Building Bazley's bound for ¹A₁, ³B₂ and ¹B₂ in H₅³⁺ (twisted bow tie, R = 3 bohr)

Two electrons move in the continuum around fixed nuclei: the equilateral triangles H(1)–H(2)–H(3) and H(1)–H(4)–H(5), of side R, point in opposite directions from H(1), in perpendicular planes, where R = 3. In atomic units Ĥ = h₁ + h₂ + 1/r₁₂, with h = −∇²/2 − 1/r_H(1) − 1/r_H(2) − 1/r_H(3) − 1/r_H(4) − 1/r_H(5). Energies omit the nuclear repulsion, 6·1/3 + 4·1/5.612 ≈ 2.713. The point group is D2d, with H(1) at (0, 0, 0) and H(2) at (1.06, −1.06, 2.60) and the others placed by symmetry. In each of the sectors ¹A₁ (totally symmetric), ³B₂ (transforming like z) and ¹B₂, the levels are E₀ ≤ E₁ ≤ …, with each multiplet counted once. Which configurations carry the lower bound on E₀?

Bounds are rounded outwards (lower ones down, upper ones up). Gaps and percentages come from the printed numbers.

The states of h below −0.68 are counted by the eigenvalues above 1 of its Birman–Schwinger kernel. Expanding that in 1425 Sturmians, with a bound on the rest, shows that eigenvalue number 20 is at most 0.977, so there are only 19: 5×a₁ + 4×b₂ + 4×e + b₁ + a₂. Gaussian orbitals |i⟩ approximate those, and 2×e + 2×b₂ + 3×a₁ + b₁ more, marked °, allow for correlation. Bounds on their residuals prove h ≥ Σ eᵢ|i⟩⟨i| − 0.68(1 − P), where P projects on all 29. These are the main ones used below, with their radius about the centre of charge, their mean inverse distance from each kind of centre (which shows where they sit) and their e:

orbital | √⟨r²⟩ | ⟨1/r_H(1)⟩ | ⟨1/r_H(2)⟩ | e
1a₁ | 1.88 | 0.91 | 0.36 | −1.8663
1b₂ | 2.94 | 0.39 | 0.45 | −1.6284
2a₁ | 2.97 | 0.62 | 0.43 | −1.4435
1e | 3.12 | 0.36 | 0.44 | −1.4024
2e | 3.1 | 0.40 | 0.32 | −1.1049
3a₁ | 3.6 | 0.38 | 0.27 | −0.9693
2b₂ | 3.8 | 0.40 | 0.31 | −0.9338
3b₂ | 3.9 | 0.30 | 0.28 | −0.8908
3e | 3.9 | 0.33 | 0.29 | −0.8310
5b₂° | 4.1 | 0.41 | 0.39 | −0.6024
6a₁° | 4.1 | 0.49 | 0.27 | −0.5633

Without repulsion a configuration has its bare energy, the sum of its e. A state with an electron outside P is only known to lie above −1.8663 − 0.68 = −2.5463, a ceiling on every bound from these orbitals. Bazley's projection restores part of the repulsion: by Cauchy–Schwarz, 1/r₁₂ is at least the operator that is (Q r₁₂ Q)⁻¹ on a set Q of configurations and 0 elsewhere, so that replacement lowers every level. A bound is set either by an eigenvalue of the matrix inside Q or by something left outside. Q starts from the lowest configuration. Each later step adds the lowest one outside if that holds the bound down, and otherwise the one that gains most at that step. The first few give a certificate: with their bare energies D on a diagonal and a rounded matrix M ≥ Q r₁₂ Q, completing squares in D + M⁻¹ − x leaves as many negative ones as there are eigenvalues below x. That is done with the exact M⁻¹ and shown rounded, without terms under 0.0005, and rounding M and x can leave it a little below the table's row for the same configurations. The conclusions use each table's last row, and not these short certificates.

¹A₁ has 8·9/2 (a₁⊗a₁) + 6·7/2 (b₂⊗b₂) + 6·7/2 (e⊗e) + 2·3/2 (b₁⊗b₁) + 1·2/2 (a₂⊗a₂) = 82 configurations. From above, 128 correlated Gaussians give −3.2893, which leaves 0.4433 to recover from bare (1a₁)².

added to Q | its bare energy | bound set by | E₀ ≥ | recovered
(1a₁)² | −1.8663 − 1.8663 = −3.7326 | Q's matrix | −3.3149 | 94.2%
1a₁ 3a₁ | −1.8663 − 0.9693 = −2.8356 | Q's matrix | −3.3119 | 94.9%
(1b₂)² | −1.6284 − 1.6284 = −3.2568 | 1a₁ 2a₁ | −3.3098 | 95.4%
1a₁ 2a₁ | −1.8663 − 1.4435 = −3.3098 | Q's matrix | −3.3095 | 95.4%
(1e)² | −1.4024 − 1.4024 = −2.8048 | Q's matrix | −3.3076 | 95.9%
1a₁ 6a₁° | −1.8663 − 0.5633 = −2.4296 | Q's matrix | −3.3062 | 96.2%
(2a₁)² | −1.4435 − 1.4435 = −2.8870 | Q's matrix | −3.3051 | 96.4%
all 82 |  | Q's matrix | −3.2977 | 98.1%

For the first three, with x = −3.313:

rows of M | rows of M⁻¹, to four decimals | diagonal of D + M⁻¹ − x
2.41  −0.32  −0.54 | 0.4346  0.0395  0.0642 | 0.0150
−0.32  3.80  −0.17 | 0.0395  0.2673  0.0178 | 0.7447
−0.54  −0.17  3.76 | 0.0642  0.0178  0.2760 | 0.3322

The quadratic form is about 0.745(v₂ + 0.053v₁ + 0.024v₃)² + 0.332(v₃ + 0.191v₁)² + 0.0008v₁². Outside Q nothing is below 1a₁ 2a₁ at −3.3098, so E₀ ≥ −3.313, against the table's −3.3098.

³B₂ has 8·6 (a₁⊗b₂) + 6·5/2 (e⊗e) + 2·1 (b₁⊗a₂) = 65 configurations. From above, 128 correlated Gaussians give −3.2133, which leaves 0.2814 to recover from bare 1a₁ 1b₂.

added to Q | its bare energy | bound set by | E₀ ≥ | recovered
1a₁ 1b₂ | −1.8663 − 1.6284 = −3.4947 | Q's matrix | −3.2304 | 93.9%
1b₂ 2a₁ | −1.6284 − 1.4435 = −3.0719 | Q's matrix | −3.2234 | 96.4%
1a₁ 2b₂ | −1.8663 − 0.9338 = −2.8001 | Q's matrix | −3.2208 | 97.3%
2a₁ 2b₂ | −1.4435 − 0.9338 = −2.3773 | Q's matrix | −3.2194 | 97.8%
1e 2e | −1.4024 − 1.1049 = −2.5073 | Q's matrix | −3.2184 | 98.2%
2a₁ 5b₂° | −1.4435 − 0.6024 = −2.0459 | Q's matrix | −3.2179 | 98.4%
2e 3e | −1.1049 − 0.8310 = −1.9359 | Q's matrix | −3.2176 | 98.5%
all 65 |  | Q's matrix | −3.2158 | 99.1%

For the first three, with x = −3.222:

rows of M | rows of M⁻¹, to four decimals | diagonal of D + M⁻¹ − x
3.79  −1.06  −0.50 | 0.2852  0.0613  0.0319 | 0.0125
−1.06  4.77  0.31 | 0.0613  0.2239  −0.0100 | 0.3740
−0.50  0.31  3.87 | 0.0319  −0.0100  0.2633 | 0.6852

The quadratic form is about 0.685(v₃ + 0.047v₁ − 0.015v₂)² + 0.374(v₂ + 0.165v₁)² + 0.0008v₁². Outside Q nothing is below 1a₁ 3b₂ at −2.7571, so E₀ ≥ −3.222, against the table's −3.2208.

¹B₂ has 8·6 (a₁⊗b₂) + 6·7/2 (e⊗e) + 2·1 (b₁⊗a₂) = 71 configurations. From above, 128 correlated Gaussians give −3.0881, which leaves 0.4066 to recover from bare 1a₁ 1b₂.

added to Q | its bare energy | bound set by | E₀ ≥ | recovered
1a₁ 1b₂ | −1.8663 − 1.6284 = −3.4947 | Q's matrix | −3.1239 | 91.2%
1a₁ 2b₂ | −1.8663 − 0.9338 = −2.8001 | Q's matrix | −3.1133 | 93.8%
(1e)² | −1.4024 − 1.4024 = −2.8048 | Q's matrix | −3.1095 | 94.7%
1a₁ 5b₂° | −1.8663 − 0.6024 = −2.4687 | Q's matrix | −3.1075 | 95.2%
1b₂ 3a₁ | −1.6284 − 0.9693 = −2.5977 | Q's matrix | −3.1055 | 95.7%
1b₂ 6a₁° | −1.6284 − 0.5633 = −2.1917 | Q's matrix | −3.1045 | 96.0%
(2e)² | −1.1049 − 1.1049 = −2.2098 | Q's matrix | −3.1037 | 96.2%
all 71 |  | Q's matrix | −3.0973 | 97.7%

For the first three, with x = −3.112:

rows of M | rows of M⁻¹, to four decimals | diagonal of D + M⁻¹ − x
2.71  −0.72  −0.43 | 0.3969  0.0733  0.0533 | 0.0142
−0.72  3.76  0.19 | 0.0733  0.2804  −0.0074 | 0.5923
−0.43  0.19  2.94 | 0.0533  −0.0074  0.3484 | 0.6556

The quadratic form is about 0.656(v₃ + 0.081v₁ − 0.011v₂)² + 0.592(v₂ + 0.125v₁)² + 0.0007v₁². Outside Q nothing is below 1b₂ 2a₁ at −3.0719, so E₀ ≥ −3.112, against the table's −3.1095.

Taking out of the full Q every configuration with an orbital of one symmetry lowers the bounds by:

orbitals | ¹A₁ | ³B₂ | ¹B₂
a₁ | 0.4349 (to bare (1a₁)²) | 0.2789 (to bare 1a₁ 1b₂) | 0.3974 (to bare 1a₁ 1b₂)
b₂ | 0.0042 | 0.2789 (to bare 1a₁ 1b₂) | 0.3974 (to bare 1a₁ 1b₂)
e | 0.0063 | 0.0018 | 0.0072
b₁ | 0.0001 | under 0.0001 | 0.0001
a₂ | under 0.0001 | under 0.0001 | 0.0001

The full bounds took 39 s. In the vector that attains each (uncertified), the slack comes from the projected repulsion and from replacing h by e. Those two parts reach from the unrounded bound up to that vector's own true energy, and so need not add up to the gap to the Gaussians' upper bound. That gap is also given relative to the ionization energy (the ion's ground energy, from a separate trial function, less this level's upper bound: −1.866 + 3.289 = 1.423 for ¹A₁, −1.866 + 3.213 = 1.347 for ³B₂, −1.866 + 3.088 = 1.222 for ¹B₂).

sector | leading weights | true − projected repulsion | ⟨h₁ + h₂⟩ − bare | gap
¹A₁ | (1a₁)² 0.829, 1a₁ 2a₁ 0.113, (1b₂)² 0.049 | 0.3664 − 0.3554 = 0.0110 | 0.0008 | 0.0084 (0.59%)
³B₂ | 1a₁ 1b₂ 0.961, 1b₂ 2a₁ 0.033, 1a₁ 2b₂ 0.0029 | 0.2630 − 0.2609 = 0.0021 | 0.0007 | 0.0025 (0.19%)
¹B₂ | 1a₁ 1b₂ 0.946, 1a₁ 2b₂ 0.021, 1b₂ 2a₁ 0.018 | 0.3758 − 0.3635 = 0.0123 | 0.0010 | 0.0092 (0.75%)